Onsager's bound for 56 line charges in a round harmonic trap

56 classical line charges (or point vortices) move in a plane: 6 of kind A (charge q = 1, stiffness s = 1), 40 of kind B (charge q = 1, stiffness s = 6) and 10 of kind C (charge q = 1, stiffness s = 8). A pair at distance r has the energy −qq′ ln r, and the trap gives each particle qsρ²/2, where ρ is its distance from the centre. Enclose the lowest energy E₀.

Bounds are rounded outwards (lower ones down, upper ones up). Percentage gaps come from the printed bounds.

Onsager's idea is to smear each charge over a disc of radius a. By Newton's theorem that can only lower the repulsions, and it adds the self-energy q²(1/8 − ½ ln a). The result is a charged fluid, whose energy is convex in its density, so it can't lie below the fluid's equilibrium.

The fluid. A layer that encloses the charge y balances at ρ² = y/s, and adds (y/2)(1 − ln(y/s)) per unit charge, whose integral is y²(3/8 − ¼ ln(y/s)). Stiffer kinds lie inside, with empty gaps between them.
kind | y | ρ | energy
C | 0 to 10 | 0 to 1.118 | 31.921
B | 10 to 50 | 1.291 to 2.887 | −412.394
A | 50 to 56 | 7.071 to 7.483 | −472.361
The total is −852.834.

Smearing also raises a particle's trap energy by (1/4)qsa². The two costs are least at a² = q/s, when the disc has the fluid's density, and then total q²(3/8 − ½ ln a). The table uses the unrounded a.
kind | a | cost each | cost in all
A | 1 | 0.375 | 2.250
B | 0.4082 | 0.82294 | 32.918
C | 0.3536 | 0.89486 | 8.949
Subtracting 44.117 gives E₀ ≥ −896.96.

The best of 300 numerical descents gives −896.96 ≤ E₀ ≤ −893.52. Its particles lie at these ρ:
kind | fluid | crystal | 2a | median distance to the nearest particle of any kind
A | 7.07–7.48 | 6 at 7.25 | 2.00 | 4.75
B | 1.29–2.89 | 17 at 1.57–1.89, 23 at 2.42–2.58 | 0.82 | 0.67
C | 0.00–1.12 | 2 at 0.26–0.28, 8 at 0.76–0.89 | 0.71 | 0.61

Overlapping discs account for 3.1% of the gap (uncertified, from unrounded values): 51 BB pairs within 0.82, the closest at 0.66 (2.7%) and 15 CC pairs within 0.71, the closest at 0.54 (0.4%). The rest is the smeared crystal's energy above the fluid's. Relative to Σq² = 56, the gap is 6.1%. Other shapes, each at its best size, do no better:
smearing | lower bound | gap
hollow rings | −899.66 | 11%
Gaussian clouds | −898.04 | 8.1%
discs of one radius, 0.414 | −898.50 | 8.9%